Quantum free energy of scalar vibrations on the stacked kagome lattice with two types of bond at T = 1/8

The infinite stacked kagome lattice has sites A, B and C in each cell (r₁,r₂,r₃). With a bare letter meaning cell 0, the bonds of type 1 are the translates of A–B, A–B(−1,0,0), A–C, A–C(0,−1,0), B–C and B–C(1,−1,0); those of type 2 are the translates of A–A(0,0,1), B–B(0,0,1) and C–C(0,0,1). Each site has one displacement u, with mass 1. Bonds have energy ½κ(u − u′)², with κ = 3 on type 1 and 1 on type 2. With ħ and Boltzmann's constant 1, bound W, the excess of the quantum over the classical free energy per mode.

Bounds are rounded outwards (lower ones down, upper ones up), and the gaps between them come from the printed numbers.

W is the mean of g = T ln(sinh y/y), y = 4√x, over the eigenvalues x = ω² of D, the matrix of force constants. As a sum of T ln(1 + x/ν²) over Matsubara frequencies ν, g(x) has derivatives of alternating sign. The largest absolute row sum of D is 28, so x ≤ 28.

Summing the squares in a row of Dᵏ gives the diagonal of D²ᵏ.
D²: 14² + 4×3² + 2×1² = 234; D⁴: 234² + 4×75² + 2×28² + 8×9² + 8×6² + 2×1² = 79762; D⁶: 4232² + 4×1593² + 2×699² + 8×324² + 8×225² + 2×54² + 2×42² + 28×27² + 8×9² + 2×1² = 30312852.

For k = 0, 1, …, the moments mₖ = ⟨xᵏ⟩ begin 1, 14, 234, 4232, 79762, 1541544, 30312852, 603865416. The means of (28 − x)xᵏ begin 14, 158, 2320, 38734, 691792, 12850380.

A Gauss, Radau or Lobatto rule replaces the spectrum by a few weighted nodes with the same moments up to order K, fixing none, one or both ends of x's range as nodes. The others are the roots of a polynomial that is orthogonal under the weight which vanishes at those ends. The rule integrates a Hermite interpolant of g, whose remainder has one sign, so rules with a node at 0 give lower bounds and the others upper bounds.
K = 1: Lobatto gives (1/2) g(0) + (1/2) g(28), so W ≥ 1.088.
   Gauss gives g(14), so W ≤ 1.446.
K = 2: Radau gives (19/117) g(0) + (98/117) g(117/7), so W ≥ 1.347.
   Radau gives (98/117) g(79/7) + (19/117) g(28) ≈ 1.062 + 0.354, so W ≤ 1.416.
K = 3: Lobatto gives 0.1157 g(0) + 0.8080 g(1160/79) + 0.07625 g(28) ≈ 0 + 1.202 + 0.166, so W ≥ 1.368.
   Gauss, from the roots of 19x² − 478x + 2246, gives 0.3877 g(6.253) + 0.6123 g(18.91) ≈ 0.340 + 1.060, so W ≤ 1.400.
K = 4: Radau, from the roots of 1123x² − 31595x + 188621, gives 0.04810 g(0) + 0.4202 g(8.597) + 0.53165 g(19.538) ≈ 0 + 0.4503 + 0.9380, so W ≥ 1.3883.
   Radau, from the roots of 1879x² − 43929x + 184393, gives 0.3311144 g(5.483824) + 0.647663 g(17.8951) + 0.0212225 g(28) ≈ 0.266410 + 1.084782 + 0.046213, so W ≤ 1.3975.
K = 5: Lobatto, from the roots of 16763x² − 441824x + 2378061, gives 0.0356656 g(0) + 0.375495 g(7.5385) + 0.579233 g(18.8186) + 0.00960628 g(28) ≈ 0 + 0.37048 + 0.99956 + 0.02092, so W ≥ 1.3909.
   Gauss, from the roots of 9073x³ − 334086x² + 3506913x − 9317594, gives 0.2111 g(4.043) + 0.36615 g(12.565) + 0.42278 g(20.213) ≈ 0.1389 + 0.4959 + 0.7611, so W ≤ 1.3959.

Gaps are relative to the last row's midpoint, W ≈ 1.39, and some odd K are skipped.
K | W ≥ | W ≤ | gap/W
6 | 1.3935 | 1.3956 | 0.15%
7 | 1.3939 | 1.3952 | 0.094%
8 | 1.39448 | 1.39510 | 0.045%
10 | 1.39476 | 1.39497 | 0.015%
12 | 1.394843 | 1.394921 | 0.0056%
14 | 1.394873 | 1.394905 | 0.0023%
16 | 1.394884 | 1.394898 | 0.0010%
These rules and 16 exact moments took 0.2 s. The Wigner–Kirkwood series begins 14/3 − 208/5 + 2166784/2835 − 81676288/4725 ≈ −16559, with growing terms. At K = 8, knowing only x ≤ 56 gives W ≤ 1.39514, and having no ceiling W ≤ 1.39517, which multiply the gap by 1.1 and 1.1.

Doubling the mass of every B changes the moments to 1, 35/3, 345/2, 16987/6, 392881/8, …, and K = 16 then gives 1.233739 ≤ W′ ≤ 1.233758. The reduced isotopic partition-function ratio r per B has ln r = 3(W − W′)/T, so 3.86702 ≤ ln r ≤ 3.86782, where Bigeleisen and Mayer's first-order formula gives 18.7.